A sum of squares for spinless fermions on a graph of six sites and seven bonds

The c are fermion operators, and n = c†c. There are N particles. Enclose the lowest eigenvalue E₀ of
  H = 2n₁n₂ + 2n₁n₃ + 2n₂n₄ + 4n₂n₅ + 2n₃n₄ + 4n₃n₅ + 2n₅n₆ − (3c†₁c₂ + 3c†₁c₃ + 3c†₂c₄ + 2c†₂c₅ + 3c†₃c₄ + 2c†₃c₅ + 2c†₅c₆ + h.c.); N = 4

Bounds are rounded outwards (lower ones down, upper ones up). Unless stated otherwise, percentages come from the rounded numbers as printed.

The aim is to write the energy as a constant plus squares A†A, whose means cannot be negative. H is unchanged by complex conjugation and the site permutations (1 4) and (2 3). Average the ground state over the group that these generate, and write ≃ between operators that then have equal means. Then H ≃ −24c†₁c₂ − 8c†₂c₅ − 4c†₅c₆ + 8n₁n₂ + 8n₂n₅ + 2n₅n₆. Take
  A₁ = 5c₁ − 5c₂ − 4c₃ + 5c₅ + 5n₂c₄ − 6n₅c₂
    A₁†A₁ = 25n₁ + 25n₂ + 16n₃ + 25n₅ + 25n₂n₄ + 96n₂n₅ − (25c†₁c₂ + 20c†₁c₃ − 25c†₁c₅ − 20c†₂c₃ + 25c†₂c₅ + 20c†₃c₅ − 25n₂c†₁c₄ + 20n₂c†₃c₄ − 25n₂c†₄c₅ + 30n₅c†₁c₂ − 24n₅c†₂c₃ + h.c.) ≃ 25n₁ + 41n₂ + 25n₅ − 90c†₁c₂ + 50c†₁c₅ + 40c†₂c₃ − 90c†₂c₅ + 25n₁n₂ + 96n₂n₅ − 40n₂c†₁c₃ + 50n₂c†₁c₄ + 50n₂c†₁c₅ − 60n₅c†₁c₂ + 48n₅c†₂c₃
  A₂ = 8c†₂ + 14c†₃ + 25c†₄ + 2c†₅ + 3n₃c†₁ − 8n₃c†₄ + 3n₃c†₅ − 3n₅c†₃
    A₂†A₂ = 889 − 64n₂ − 502n₃ − 625n₄ − 79n₅ − 9n₁n₃ + 336n₃n₄ + 54n₃n₅ − (42c†₁c₃ + 112c†₂c₃ + 200c†₂c₄ + 16c†₂c₅ + 238c†₃c₄ + 55c†₃c₅ + 50c†₄c₅ + 24n₃c†₁c₂ + 51n₃c†₁c₄ + 15n₃c†₁c₅ − 64n₃c†₂c₄ + 24n₃c†₂c₅ + 35n₃c†₄c₅ − 9n₅c†₁c₃ − 24n₅c†₂c₃ − 51n₅c†₃c₄ + h.c.) ≃ 889 − 625n₁ − 566n₂ − 79n₅ − 960c†₁c₂ − 100c†₁c₅ − 224c†₂c₃ − 142c†₂c₅ + 327n₁n₂ + 54n₂n₅ + 80n₂c†₁c₃ − 102n₂c†₁c₄ − 100n₂c†₁c₅ − 48n₂c†₃c₅ + 120n₅c†₁c₂ + 48n₅c†₂c₃
  A₃ = c†₅ + 2c†₆
    A₃†A₃ = 5 − n₅ − 4n₆ − (2c†₅c₆ + h.c.) ≃ 5 − n₅ − 4n₆ − 4c†₅c₆
  A₄ = c†₂c†₃ + 6c†₂c†₅ − 6c†₃c†₅ − 7c†₅c†₆ (a Q condition, as squares of pairs c†c† are called)
    A₄†A₄ = 122 − 37n₂ − 37n₃ − 121n₅ − 49n₆ + n₂n₃ + 36n₂n₅ + 36n₃n₅ + 49n₅n₆ + (36c†₂c₃ − 6c†₂c₅ − 42c†₂c₆ − 6c†₃c₅ + 42c†₃c₆ + 6n₂c†₃c₅ + 6n₃c†₂c₅ − 36n₅c†₂c₃ + 42n₅c†₂c₆ − 42n₅c†₃c₆ − 7c†₂c†₃c₆c₅ + h.c.) ≃ 122 − 74n₂ − 121n₅ − 49n₆ + 72c†₂c₃ − 24c†₂c₅ + n₂n₃ + 72n₂n₅ + 49n₅n₆ + 24n₂c†₃c₅ − 72n₅c†₂c₃
  (Σn − 4) ≃ −4 + 2n₁ + 2n₂ + n₅ + n₆, whose mean is 0
Let W = 2A₁†A₁ + A₂†A₂ + 48A₃†A₃ + 2A₄†A₄ + 316(Σn − 4), and compare it with the energy term by term:
operator | coefficient in W | in 48H
c†₁c₂ | 2·(−90) − 960 = −1140 | −1152
c†₂c₅ | 2·(−90) − 142 + 2·(−24) = −370 | −384
c†₅c₆ | 48·(−4) = −192 | −192
n₁n₂ | 2·25 + 327 = 377 | 384
n₂n₅ | 2·96 + 54 + 2·72 = 390 | 384
n₅n₆ | 2·49 = 98 | 96
n₁ | 2·25 − 625 + 316·2 = 57 | 0
c†₁c₅ | 2·50 − 100 = 0 | 0
n₂c†₁c₄ | 2·50 − 102 = −2 | 0
n₅c†₁c₂ | 2·(−60) + 120 = 0 | 0
n₂ | 2·41 − 566 + 2·(−74) + 316·2 = 0 | 0
c†₂c₃ | 2·40 − 224 + 2·72 = 0 | 0
n₂c†₁c₃ | 2·(−40) + 80 = 0 | 0
n₅c†₂c₃ | 2·48 + 48 + 2·(−72) = 0 | 0
n₅ | 2·25 − 79 + 48·(−1) + 2·(−121) + 316 = −3 | 0
n₂c†₁c₅ | 2·50 − 100 = 0 | 0
n₂c†₃c₅ | −48 + 2·24 = 0 | 0
n₆ | 48·(−4) + 2·(−49) + 316 = 26 | 0
n₂n₃ | 2 | 0
1 | 889 + 48·5 + 2·122 + 316·(−4) = 109 | 0
So 48H ≃ W − 109 − 57n₁ + 3n₅ − 26n₆ − 12c†₁c₂ − 14c†₂c₅ + 7n₁n₂ − 2n₂n₃ − 6n₂n₅ − 2n₅n₆ + 2n₂c†₁c₄. As ⟨W⟩ ≥ 0 and products of n's have means in [0, 1] and the other terms in [−½, ½], E₀ ≥ (−109 − 57 − 26 − 6 − 7 − 2 − 6 − 2 − 1)/48 = −9/2 = −4.5.

For an upper bound, take the state (unnormalized; a ket lists its sites' occupations, and its own creation operators stand in the order of those sites):
  2|111010⟩ + 6|111001⟩ + 2|110110⟩ + 6|110101⟩ + |110011⟩ − 2|101110⟩ − 6|101101⟩ − |101011⟩ − 2|011110⟩ − 6|011101⟩ + |010111⟩ − |001111⟩ on sites 1, 2, 3, 4, 5 and 6, with ⟨c†₁c₂⟩ = ⟨c†₁c₃⟩ = ⟨c†₂c₄⟩ = ⟨c†₃c₄⟩ = 10/41, ⟨c†₂c₅⟩ = ⟨c†₃c₅⟩ = 3/41, ⟨c†₅c₆⟩ = 12/41, ⟨n₁n₂⟩ = ⟨n₁n₃⟩ = ⟨n₂n₄⟩ = ⟨n₃n₄⟩ = 81/164, ⟨n₂n₅⟩ = ⟨n₃n₅⟩ = 7/82, ⟨n₅n₆⟩ = 1/41
This gives −24·(10/41) − 8·(3/41) − 4·(12/41) = −312/41 from the hopping and 8·(81/164) + 8·(7/82) + 2·(1/41) = 192/41 from the interaction. So ⟨H⟩ = −120/41 ≤ −2.9268.

Hence −4.5 ≤ E₀ ≤ −2.9268, a gap of 21% of the energy that the trial state gains by hopping (7.610). Numerically (uncertified) E₀ ≈ −3.0012, so the lower bound has 95% of the slack. Of the unrounded lower bound's slack in the ground state, in shares rounded to add up, the squares in turn hold 31%, 5%, 10%, under 1%, and the leftover terms 54%.